What an optimal T2′ certificate looks like

Example 1: dihydroxycarbene, in 3-21G

Dihydroxycarbene (CH₂O₂, SMILES O[C]O, with its heavy atoms numbered from the left). Its nuclei are fixed at these points, in Å:
O1 0 −1.101 0.085
C 0 0 −0.585
O3 0 1.101 0.085
H4 0 −1.02 1.074
H5 0 1.02 1.074
We keep 18 electrons in 28 localized RHF/3-21G orbitals, and freeze 6 core electrons. Filled in Hartree–Fock: 1 = sp(O1), 2 = px(O1), 3 = σ(O1–C), 4 = σ(O1–H4), 5 = sp(C), 6 = σ(C–O3), 7 = sp(O3), 8 = px(O3), 9 = σ(O3–H5). Empty: 10 = σ*(O1–C), 11 = σ*(O1–H4), 12 = px(C), 13 = σ*(C–O3), 14 = σ*(O3–H5). Outer (empty, and beyond the valence shells): 15–18 = s, px, py, pz on O1; 19–22 = s, px, py, pz on C; 23–26 = s, px, py, pz on O3; 27 = s on H4; 28 = s on H5.

H is the Hamiltonian in these orbitals, defined by its integrals rounded to doubles, and E₀ is its lowest singlet energy, in this finite basis and not the continuum. Energies are in millihartree, measured from the Hartree–Fock energy, rounded to −187.61660 hartree. Hartree–Fock means the solution that our iterations reach, which need not be the lowest. Bounds are proved, rounding errors included, and other numbers are only computed. The bounds are rounded outwards, and the windows between them come from the printed numbers. A solve can stop short of its optimum, usually by under 0.1 millihartree, so two solves of the same program can differ slightly.

A lower bound L comes from a semidefinite program that writes H − L as a sum of squares, plus terms that vanish at this electron number and spin. The P, Q and G conditions supply the squares O†O in which O is a sum of terms a_p a_q (P), of terms a†_p a†_q (Q), or of terms a†_p a_q and a constant (G). The T2′ condition supplies (C + u)†(C + u) + (C + v)(C + v)†, whose three-body parts cancel. Here C is a sum of cubic terms a†_p a_q a_r, and u and v are sums of single annihilators. We use the doublet part of T2′, in which C has spin ½ and is a sum of terms E_pq a_r, where E_pq = a†_p↑ a_q↑ + a†_p↓ a_q↓. The dual program minimizes the energy over one- and two-electron density matrices that give the vanishing terms a zero mean and no allowed square a negative one. No real state need have these relaxed density matrices. A square's mean is a quadratic form in its coefficients, so each condition says that this form's matrix has no negative eigenvalue. To write it, we normal-order the terms with respect to Hartree–Fock, and count distinct products of spin-orbital operators as orthonormal.

An upper bound comes from a trial state, for which we try two or more choices of orbitals and starting point, suggested by a rough solve with T2′, and keep the most promising. Apart from the bound, we compute the state's second-order perturbation correction, from a random sample of its terms if there are too many to sum. After the rough solve, each solve starts near the trial state's density matrices or from an earlier solution, so a relaxed value that hardly affects the lower bound can stay too close to the trial state's.

A selected-CI trial state of about 2 million determinants in localized orbitals gives E₀ ≤ −336.5, and second-order perturbation theory would lower its energy by 2.8. P, Q and G give E₀ ≥ −431.8, so the window between the bounds is 95.3 wide. Adding T2′ gives E₀ ≥ −342.7, a window of 6.2.

Where the energy is. The pair energy of two occupied orbitals is the mean of the terms of H that move an electron from each into the empty orbitals.
pair (a selection) | in the trial state | relaxed, with P, Q and G | relaxed, with T2′ too
1,1: sp(O1), sp(O1) | −10.4 | −15.5 | −10.7
1,3: sp(O1), σ(O1–C) | −9.2 | −10.8 | −9.5
2,2: px(O1), px(O1) | −12.3 | −16.0 | −12.5
2,3: px(O1), σ(O1–C) | −19.2 | −23.4 | −19.6
2,4: px(O1), σ(O1–H4) | −14.4 | −17.9 | −14.8
3,4: σ(O1–C), σ(O1–H4) | −10.1 | −11.9 | −10.4
4,4: σ(O1–H4), σ(O1–H4) | −19.9 | −25.0 | −20.1
5,5: sp(C), sp(C) | −18.5 | −24.5 | −18.9
6,6: σ(C–O3), σ(C–O3) | −13.5 | −18.9 | −13.8
7,8: sp(O3), px(O3) | −14.4 | −17.4 | −14.8
7,9: sp(O3), σ(O3–H5) | −10.5 | −12.4 | −10.8

Where the slack is. The certificate isn't unique, since a conserved quantity such as N̂ times an annihilator can be moved between C and u and v. We move all of those out of C, which makes its coefficients traceless. A block's weight is the sum of its squared coefficients, its rank counts its orthogonal squares that weigh over 1 millihartree, and its slack is the mean of its squares in the trial state. The slacks add up to the window, apart from rounding. A spin multiplet of squares counts once in the rank, and in full in the weight. With T2′, the ranks can depend on how many squares our solver starts with, and need not be what the optimum requires. With P, Q and G alone:
block | rank | weight | slack
singlet P | 178 | 15000 | 7.98
triplet P | 123 | 41000 | 9.94
singlet Q | 29 | 3200 | 6.88
triplet Q | 11 | 1700 | 3.68
singlet G | 180 | 45000 | 50.13
triplet G | 105 | 19000 | 16.62
With T2′:
block | rank | weight | slack
singlet P | 56 | 4200 | 0.07
triplet P | 31 | 2000 | 0.01
singlet Q | 6 | 660 | 0.10
triplet Q | 0 | under 1 | 0.00
singlet G | 19 | 3600 | 0.84
triplet G | 13 | 350 | 0.01
T2′ | 29 | 60000 | 5.14

Dressed annihilators. The Hartree–Fock state is annihilated by a_s if s is empty and by a†_s if s is filled. So call a_s the leading term of s, in u if s is empty and in v if it is filled. Let Z be the Gram matrix of the T2′ squares' coefficients, shared equally between the two spins, and let W be its block on the leading terms. Column s of Z W⁻¹ defines a square τ_s with the coefficient 1 on the leading term of s and 0 on the other leading terms. With no repulsion, W could be f − μ on the empty orbitals and μ − f on the filled ones, for the Fock matrix f and a Fermi level μ. The table compares them, for the valence orbitals and one outer orbital of each type. It then gives, in thousandths, the trial state's mean of the leading term's square alone (n_s or 1 − n_s, for one spin), its mean of τ_s, and the mean of τ_s at the relaxed density matrices of P, Q and G, where a negative value is a violation. We start the solver with each W_ss near |f_ss − μ|. We stop it once the bound has settled, so a W_ss that hardly affects the bound can still be well off its optimal value.
orbital (a selection) | f_ss | W_ss | leading term alone | τ_s | τ_s, relaxed
1 sp(O1) | −759 | 424 | 8.7 | 0.31 | −3.9
2 px(O1) | −598 | 297 | 17.3 | 0.58 | −8.6
3 σ(O1–C) | −1171 | 814 | 11.7 | 0.24 | −5.9
4 σ(O1–H4) | −981 | 671 | 14.1 | 0.23 | −5.7
5 sp(C) | −448 | 183 | 26.5 | 1.17 | −5.6
6 σ(C–O3) | −1171 | 814 | 11.7 | 0.24 | −5.9
7 sp(O3) | −759 | 424 | 8.7 | 0.31 | −3.9
8 px(O3) | −598 | 297 | 17.3 | 0.58 | −8.6
9 σ(O3–H5) | −981 | 671 | 14.1 | 0.23 | −5.7
10 σ*(O1–C) | 714 | 488 | 13.9 | 0.28 | −7.9
11 σ*(O1–H4) | 484 | 297 | 16.4 | 0.49 | −4.7
12 px(C) | 227 | 59 | 34.5 | 0.99 | −17.8
13 σ*(C–O3) | 714 | 488 | 13.9 | 0.28 | −7.9
14 σ*(O3–H5) | 484 | 297 | 16.4 | 0.49 | −4.7
15 outer s(O1) | 3246 | 2909 | 1.8 | 0.04 | −0.3
16 outer px(O1) | 1777 | 1501 | 4.6 | 0.06 | −0.9
19 outer s(C) | 1284 | 1073 | 2.6 | 0.07 | −0.7
20 outer px(C) | 953 | 757 | 1.2 | 0.06 | −0.7
27 outer s(H4) | 1035 | 851 | 1.2 | 0.08 | −0.1

Off the diagonal:
orbitals (a selection) | f_st | W_st
6,9 (occupied) | −243 | 207
1,3 (occupied) | −215 | 190
1,4 (occupied) | −202 | 181
5,6 (occupied) | −127 | 116
14,28 (empty) | 340 | 279
15,17 (empty) | 266 | 265
13,23 (empty) | 259 | 230
11,15 (empty) | −229 | −195

Double excitations. If the state has the amplitude t on the excitation i↑ j↓ → a↑ b↓, then to first order τ_a needs the term −t E_bj a_i and τ_i the term t E_jb a_a, in order to vanish on it. First-order perturbation theory with the diagonal of f gives t = −(ai|bj)/Δ, where Δ = f_aa + f_bb − f_ii − f_jj. The trial state's counterpart is ⟨a†_a↑ a†_b↓ a_j↓ a_i↑⟩.
i,j → a,b (a selection) | (ai|bj) | Δ | first-order t | trial state | coefficient in τ_a | in τ_i
1,1 → 17,17: sp(O1), sp(O1) → outer py(O1), outer py(O1) | 108 | 5312 | −0.020 | −0.025 | 0.026 | −0.017
2,2 → 16,16: px(O1), px(O1) → outer px(O1), outer px(O1) | 146 | 4750 | −0.031 | −0.031 | 0.035 | −0.015
3,2 → 10,16: σ(O1–C), px(O1) → σ*(O1–C), outer px(O1) | −86 | 4260 | 0.020 | 0.018 | −0.018 | 0.018
3,3 → 10,10: σ(O1–C), σ(O1–C) → σ*(O1–C), σ*(O1–C) | 171 | 3770 | −0.045 | −0.053 | 0.048 | −0.056
3,4 → 10,11: σ(O1–C), σ(O1–H4) → σ*(O1–C), σ*(O1–H4) | 67 | 3350 | −0.020 | −0.018 | 0.016 | −0.019
4,2 → 11,12: σ(O1–H4), px(O1) → σ*(O1–H4), px(C) | −48 | 2290 | 0.021 | 0.020 | −0.012 | 0.021
4,2 → 11,16: σ(O1–H4), px(O1) → σ*(O1–H4), outer px(O1) | −90 | 3840 | 0.023 | 0.021 | −0.019 | 0.021
4,4 → 27,27: σ(O1–H4), σ(O1–H4) → outer s(H4), outer s(H4) | 75 | 4032 | −0.019 | −0.019 | 0.017 | −0.017
5,2 → 11,12: sp(C), px(O1) → σ*(O1–H4), px(C) | 19 | 1757 | −0.011 | −0.022 | 0.018 | −0.019
5,5 → 12,12: sp(C), sp(C) → px(C), px(C) | 69 | 1350 | −0.051 | −0.090 | 0.092 | −0.124
5,5 → 13,13: sp(C), sp(C) → σ*(C–O3), σ*(C–O3) | 40 | 2324 | −0.017 | −0.025 | 0.030 | −0.029
5,5 → 19,22: sp(C), sp(C) → outer s(C), outer pz(C) | −60 | 3115 | 0.019 | 0.022 | −0.024 | 0.005
5,5 → 22,22: sp(C), sp(C) → outer pz(C), outer pz(C) | 71 | 2766 | −0.026 | −0.030 | 0.032 | −0.009
7,7 → 14,14: sp(O3), sp(O3) → σ*(O3–H5), σ*(O3–H5) | 38 | 2486 | −0.015 | −0.018 | 0.020 | −0.023
8,6 → 12,13: px(O3), σ(C–O3) → px(C), σ*(C–O3) | 87 | 2710 | −0.032 | −0.036 | 0.035 | −0.043
8,8 → 12,12: px(O3), px(O3) → px(C), px(C) | 75 | 1650 | −0.045 | −0.052 | 0.044 | −0.060
8,8 → 12,24: px(O3), px(O3) → px(C), outer px(O3) | 59 | 3200 | −0.018 | −0.020 | 0.019 | −0.016
9,9 → 14,14: σ(O3–H5), σ(O3–H5) → σ*(O3–H5), σ*(O3–H5) | 181 | 2930 | −0.062 | −0.079 | 0.061 | −0.078

Other terms. These are the largest coefficients of E_pq a_r in some of the τ_s. Before each we give the integral (sr|pq), to which its product with a†_s contributes.

τ_2, led by px(O1):
p,q,r | (sr|pq) | coefficient
16,16,2: outer px(O1), outer px(O1), px(O1) | 700 | −0.18
1,1,12: sp(O1), sp(O1), px(C) | −140 | 0.17
15,15,2: outer s(O1), outer s(O1), px(O1) | 653 | −0.15
1,1,2: sp(O1), sp(O1), px(O1) | 686 | −0.15
17,17,2: outer py(O1), outer py(O1), px(O1) | 621 | −0.14
16,16,12: outer px(O1), outer px(O1), px(C) | −136 | 0.13
4,4,2: σ(O1–H4), σ(O1–H4), px(O1) | 607 | −0.13
2,2,12: px(O1), px(O1), px(C) | −124 | 0.13

τ_3, led by σ(O1–C):
p,q,r | (sr|pq) | coefficient
16,16,10: outer px(O1), outer px(O1), σ*(O1–C) | 160 | −0.08
1,1,10: sp(O1), sp(O1), σ*(O1–C) | 158 | −0.08
17,17,10: outer py(O1), outer py(O1), σ*(O1–C) | 153 | −0.07
15,15,10: outer s(O1), outer s(O1), σ*(O1–C) | 140 | −0.06
2,2,10: px(O1), px(O1), σ*(O1–C) | 139 | −0.06
3,3,3: σ(O1–C), σ(O1–C), σ(O1–C) | 867 | −0.06
18,18,10: outer pz(O1), outer pz(O1), σ*(O1–C) | 130 | −0.06
3,10,10: σ(O1–C), σ*(O1–C), σ*(O1–C) | 171 | −0.06

τ_7, led by sp(O3):
p,q,r | (sr|pq) | coefficient
7,7,7: sp(O3), sp(O3), sp(O3) | 909 | −0.15
25,25,7: outer py(O3), outer py(O3), sp(O3) | 718 | −0.15
26,26,7: outer pz(O3), outer pz(O3), sp(O3) | 653 | −0.11
23,23,7: outer s(O3), outer s(O3), sp(O3) | 689 | −0.11
25,23,7: outer py(O3), outer s(O3), sp(O3) | 127 | −0.10
23,25,7: outer s(O3), outer py(O3), sp(O3) | 127 | −0.09
24,24,7: outer px(O3), outer px(O3), sp(O3) | 690 | −0.07
3,3,7: σ(O1–C), σ(O1–C), sp(O3) | 262 | 0.06

τ_12, led by px(C):
p,q,r | (sr|pq) | coefficient
1,1,2: sp(O1), sp(O1), px(O1) | −140 | −0.17
7,7,8: sp(O3), sp(O3), px(O3) | −140 | −0.17
24,24,8: outer px(O3), outer px(O3), px(O3) | −136 | −0.15
16,16,2: outer px(O1), outer px(O1), px(O1) | −136 | −0.15
8,8,8: px(O3), px(O3), px(O3) | −124 | −0.15
2,2,2: px(O1), px(O1), px(O1) | −124 | −0.15
20,20,12: outer px(C), outer px(C), px(C) | 489 | 0.14
19,20,5: outer s(C), outer px(C), sp(C) | 63 | 0.14

How the squares rebuild H. The term a†_s↑ a†_p↓ a_q↓ a_r↑ has the coefficient (sr|pq) in H. The T2′ squares supply it through products of a cubic term with a single operator from u or v, which can carry any of the four indices, and through products of two cubic terms. Up to rounding, the parts in each row add up to the integral.
integral (a selection) | value | single s | single r | single p | single q | two cubic terms | P | Q and G
(1,2|1,2) | 78 | 12 | 4 | 12 | 4 | 0 | 0 | 45
(1,2|1,12) | −32 | −10 | 0 | −12 | −2 | −4 | 0 | −4
(1,2|15,16) | 70 | 24 | 18 | 5 | 16 | 7 | 0 | 0
(2,4|2,11) | 26 | 5 | 0 | 6 | 11 | 2 | 0 | 1
(3,10|3,10) | 171 | 42 | 28 | 42 | 28 | 7 | 1 | 24
(4,11|4,11) | 181 | 48 | 25 | 48 | 25 | 2 | 9 | 25
(6,8|6,8) | 74 | 9 | 9 | 9 | 9 | 5 | 0 | 32
(6,8|23,24) | 63 | 18 | 19 | 6 | 10 | 10 | 0 | 0
(6,13|23,13) | −77 | −36 | 0 | −19 | 9 | −8 | 0 | −24
(9,14|26,14) | −99 | −28 | −1 | −30 | 6 | −15 | −4 | −27
(12,20|12,20) | 99 | 1 | 38 | 1 | 38 | 6 | 9 | 6
(15,16|15,16) | 94 | 10 | 14 | 10 | 14 | 17 | 27 | 0

Example 2: dihydroxycarbene with its O1–C–O3–H5 dihedral at 180°, in 6-31G

The definitions and methods carry over from above, with every symbol now referring to this example.

Dihydroxycarbene (CH₂O₂, SMILES O[C]O, with its heavy atoms numbered from the left), turned about its C–O3 bond so that the dihedral O1–C–O3–H5 is 180° (from 0°). Its nuclei are fixed at these points, in Å:
O1 0.639 −0.377 −0.877
C −0.44 −0.208 −0.193
O3 −0.345 0.458 0.906
H4 1.469 0.02 −0.505
H5 −1.182 0.582 1.425
We keep 18 electrons in 28 localized RHF/6-31G orbitals, and freeze 6 core electrons. Filled in Hartree–Fock: 1 = sp(O1), 2 = p(O1), 3 = σ(O1–C), 4 = σ(O1–H4), 5 = sp(C), 6 = σ(C–O3), 7 = sp(O3), 8 = p(O3), 9 = σ(O3–H5). Empty: 10 = σ*(O1–C), 11 = σ*(O1–H4), 12 = p(C), 13 = σ*(C–O3), 14 = σ*(O3–H5). Outer (empty, and beyond the valence shells): 15–18 = s, px, py, pz on O1; 19–22 = s, px, py, pz on C; 23–26 = s, px, py, pz on O3; 27 = s on H4; 28 = s on H5.

Energies are in millihartree, measured from the Hartree–Fock energy, rounded to −188.58802 hartree.

A selected-CI trial state of about 1 million determinants in localized orbitals gives E₀ ≤ −334.3, and second-order perturbation theory would lower its energy by 6.5. P, Q and G give E₀ ≥ −435.3, so the window between the bounds is 101.0 wide. Adding T2′ gives E₀ ≥ −344.0, a window of 9.7.

Where the energy is.
pair (a selection) | in the trial state | relaxed, with P, Q and G | relaxed, with T2′ too
1,2: sp(O1), p(O1) | −15.0 | −18.9 | −15.7
2,3: p(O1), σ(O1–C) | −19.5 | −24.2 | −20.1
3,3: σ(O1–C), σ(O1–C) | −13.7 | −19.2 | −14.1
4,4: σ(O1–H4), σ(O1–H4) | −19.9 | −25.3 | −20.3
5,5: sp(C), sp(C) | −18.6 | −24.9 | −19.3
6,6: σ(C–O3), σ(C–O3) | −13.4 | −19.0 | −13.8
6,8: σ(C–O3), p(O3) | −19.0 | −23.5 | −19.6
7,8: sp(O3), p(O3) | −15.3 | −19.4 | −16.1
9,9: σ(O3–H5), σ(O3–H5) | −19.4 | −24.6 | −19.8

Where the slack is. With P, Q and G alone:
block | rank | weight | slack
singlet P | 175 | 12000 | 8.09
triplet P | 129 | 27000 | 8.93
singlet Q | 27 | 2900 | 7.10
triplet Q | 11 | 1600 | 3.66
singlet G | 181 | 38000 | 56.28
triplet G | 110 | 15000 | 16.82
With T2′:
block | rank | weight | slack
singlet P | 76 | 5700 | 0.11
triplet P | 51 | 3700 | 0.01
singlet Q | 5 | 490 | 0.09
triplet Q | 0 | under 1 | 0.00
singlet G | 16 | 3000 | 1.54
triplet G | 13 | 350 | 0.01
T2′ | 30 | 45000 | 7.89

Dressed annihilators.
orbital (a selection) | f_ss | W_ss | leading term alone | τ_s | τ_s, relaxed
1 sp(O1) | −748 | 421 | 10.1 | 0.50 | −5.3
2 p(O1) | −585 | 293 | 18.5 | 0.75 | −10.1
3 σ(O1–C) | −1146 | 794 | 12.4 | 0.39 | −6.7
4 σ(O1–H4) | −988 | 679 | 14.1 | 0.36 | −5.5
5 sp(C) | −449 | 171 | 24.9 | 1.46 | −0.5
6 σ(C–O3) | −1157 | 804 | 11.8 | 0.40 | −5.8
7 sp(O3) | −746 | 424 | 9.9 | 0.50 | −3.2
8 p(O3) | −598 | 306 | 17.1 | 0.71 | −10.3
9 σ(O3–H5) | −1021 | 718 | 13.3 | 0.32 | −6.2
10 σ*(O1–C) | 692 | 468 | 13.9 | 0.44 | −8.5
11 σ*(O1–H4) | 489 | 309 | 15.3 | 0.63 | −4.4
12 p(C) | 223 | 57 | 33.5 | 1.22 | −17.2
13 σ*(C–O3) | 689 | 470 | 14.1 | 0.44 | −8.8
14 σ*(O3–H5) | 462 | 282 | 12.0 | 0.38 | −0.4
15 outer s(O1) | 1815 | 1577 | 2.5 | 0.09 | −0.5
16 outer px(O1) | 1391 | 1173 | 1.7 | 0.10 | −0.5
19 outer s(C) | 824 | 660 | 3.6 | 0.15 | −0.6
20 outer px(C) | 741 | 590 | 3.3 | 0.16 | −0.7
27 outer s(H4) | 906 | 736 | 1.1 | 0.14 | 0.0

Off the diagonal:
orbitals (a selection) | f_st | W_st
3,4 (occupied) | −245 | 211
6,9 (occupied) | −239 | 206
1,3 (occupied) | −209 | 182
6,7 (occupied) | −205 | 183
11,27 (empty) | 358 | 287
14,28 (empty) | 357 | 292
10,15 (empty) | −157 | −139
13,23 (empty) | 152 | 136

Double excitations.
i,j → a,b (a selection) | (ai|bj) | Δ | first-order t | trial state | coefficient in τ_a | in τ_i
1,1 → 18,18: sp(O1), sp(O1) → outer pz(O1), outer pz(O1) | 84 | 4006 | −0.021 | −0.026 | 0.027 | −0.020
2,2 → 12,12: p(O1), p(O1) → p(C), p(C) | 74 | 1616 | −0.046 | −0.052 | 0.049 | −0.060
2,2 → 12,17: p(O1), p(O1) → p(C), outer py(O1) | 50 | 2629 | −0.019 | −0.020 | 0.019 | −0.018
2,2 → 17,17: p(O1), p(O1) → outer py(O1), outer py(O1) | 97 | 3642 | −0.027 | −0.028 | 0.031 | −0.016
3,2 → 10,12: σ(O1–C), p(O1) → σ*(O1–C), p(C) | −88 | 2646 | 0.033 | 0.037 | −0.034 | 0.037
3,3 → 10,10: σ(O1–C), σ(O1–C) → σ*(O1–C), σ*(O1–C) | 174 | 3676 | −0.047 | −0.056 | 0.052 | −0.058
4,2 → 11,12: σ(O1–H4), p(O1) → σ*(O1–H4), p(C) | −48 | 2285 | 0.021 | 0.020 | −0.012 | 0.020
4,2 → 11,17: σ(O1–H4), p(O1) → σ*(O1–H4), outer py(O1) | −75 | 3298 | 0.023 | 0.021 | −0.020 | 0.021
4,4 → 11,11: σ(O1–H4), σ(O1–H4) → σ*(O1–H4), σ*(O1–H4) | 181 | 2954 | −0.061 | −0.079 | 0.061 | −0.075
5,5 → 12,12: sp(C), sp(C) → p(C), p(C) | 70 | 1344 | −0.052 | −0.097 | 0.080 | −0.145
5,5 → 13,13: sp(C), sp(C) → σ*(C–O3), σ*(C–O3) | 42 | 2276 | −0.018 | −0.025 | 0.031 | −0.034
5,5 → 19,19: sp(C), sp(C) → outer s(C), outer s(C) | 61 | 2546 | −0.024 | −0.027 | 0.030 | −0.013
5,5 → 20,20: sp(C), sp(C) → outer px(C), outer px(C) | 56 | 2380 | −0.024 | −0.027 | 0.030 | −0.008
6,6 → 13,13: σ(C–O3), σ(C–O3) → σ*(C–O3), σ*(C–O3) | 173 | 3692 | −0.047 | −0.055 | 0.051 | −0.058
7,7 → 24,24: sp(O3), sp(O3) → outer px(O3), outer px(O3) | 87 | 4160 | −0.021 | −0.026 | 0.027 | −0.022
8,6 → 12,13: p(O3), σ(C–O3) → p(C), σ*(C–O3) | 86 | 2667 | −0.032 | −0.035 | 0.036 | −0.043
8,8 → 12,12: p(O3), p(O3) → p(C), p(C) | 72 | 1642 | −0.044 | −0.049 | 0.045 | −0.057
8,8 → 12,25: p(O3), p(O3) → p(C), outer py(O3) | 49 | 2617 | −0.019 | −0.020 | 0.018 | −0.018
8,8 → 25,25: p(O3), p(O3) → outer py(O3), outer py(O3) | 97 | 3592 | −0.027 | −0.028 | 0.031 | −0.016
8,9 → 12,14: p(O3), σ(O3–H5) → p(C), σ*(O3–H5) | −46 | 2304 | 0.020 | 0.019 | −0.018 | 0.023
9,8 → 14,25: σ(O3–H5), p(O3) → σ*(O3–H5), outer py(O3) | −74 | 3279 | 0.023 | 0.021 | −0.020 | 0.019
9,9 → 14,14: σ(O3–H5), σ(O3–H5) → σ*(O3–H5), σ*(O3–H5) | 177 | 2966 | −0.060 | −0.077 | 0.063 | −0.068

Other terms.

τ_2, led by p(O1):
p,q,r | (sr|pq) | coefficient
1,1,12: sp(O1), sp(O1), p(C) | −138 | 0.17
2,2,12: p(O1), p(O1), p(C) | −122 | 0.14
17,17,2: outer py(O1), outer py(O1), p(O1) | 587 | −0.14
4,4,12: σ(O1–H4), σ(O1–H4), p(C) | −117 | 0.14
1,1,2: sp(O1), sp(O1), p(O1) | 677 | −0.14
18,18,2: outer pz(O1), outer pz(O1), p(O1) | 558 | −0.13
17,17,12: outer py(O1), outer py(O1), p(C) | −101 | 0.13
4,4,2: σ(O1–H4), σ(O1–H4), p(O1) | 613 | −0.13

τ_8, led by p(O3):
p,q,r | (sr|pq) | coefficient
7,7,12: sp(O3), sp(O3), p(C) | −134 | 0.16
25,25,8: outer py(O3), outer py(O3), p(O3) | 583 | −0.14
9,9,8: σ(O3–H5), σ(O3–H5), p(O3) | 621 | −0.14
9,9,12: σ(O3–H5), σ(O3–H5), p(C) | −117 | 0.14
7,7,8: sp(O3), sp(O3), p(O3) | 671 | −0.14
8,8,12: p(O3), p(O3), p(C) | −120 | 0.13
14,14,12: σ*(O3–H5), σ*(O3–H5), p(C) | −90 | 0.13
26,26,8: outer pz(O3), outer pz(O3), p(O3) | 528 | −0.13

τ_9, led by σ(O3–H5):
p,q,r | (sr|pq) | coefficient
28,28,14: outer s(H5), outer s(H5), σ*(O3–H5) | −89 | 0.12
28,28,9: outer s(H5), outer s(H5), σ(O3–H5) | 510 | −0.11
28,14,28: outer s(H5), σ*(O3–H5), outer s(H5) | −68 | 0.11
14,14,9: σ*(O3–H5), σ*(O3–H5), σ(O3–H5) | 698 | −0.11
9,9,9: σ(O3–H5), σ(O3–H5), σ(O3–H5) | 839 | −0.07
14,14,14: σ*(O3–H5), σ*(O3–H5), σ*(O3–H5) | 5 | 0.07
28,14,14: outer s(H5), σ*(O3–H5), σ*(O3–H5) | −24 | 0.07
9,14,14: σ(O3–H5), σ*(O3–H5), σ*(O3–H5) | 177 | −0.07

How the squares rebuild H.
integral (a selection) | value | single s | single r | single p | single q | two cubic terms | P | Q and G
(1,2|1,2) | 76 | 12 | 3 | 12 | 3 | 0 | 0 | 45
(1,2|1,12) | −31 | −10 | 0 | −12 | −2 | −4 | 0 | −4
(3,10|15,10) | −61 | −34 | 1 | −14 | 11 | −6 | 0 | −20
(4,11|4,11) | 181 | 47 | 26 | 47 | 26 | −1 | 9 | 28
(7,8|7,8) | 70 | 10 | 4 | 10 | 4 | 1 | 0 | 40
(7,8|23,25) | 46 | 15 | 12 | 5 | 10 | 5 | 0 | 0
(8,9|23,25) | 39 | 6 | 15 | 14 | 0 | 3 | 0 | 0
(9,14|9,14) | 177 | 46 | 25 | 46 | 25 | −5 | 13 | 28
(9,28|14,28) | −68 | −17 | −16 | 1 | −22 | 2 | −15 | 0
(11,27|11,27) | 97 | −2 | 10 | −2 | 10 | −8 | 88 | 2
(14,28|14,28) | 102 | −2 | 3 | −2 | 3 | −9 | 108 | 1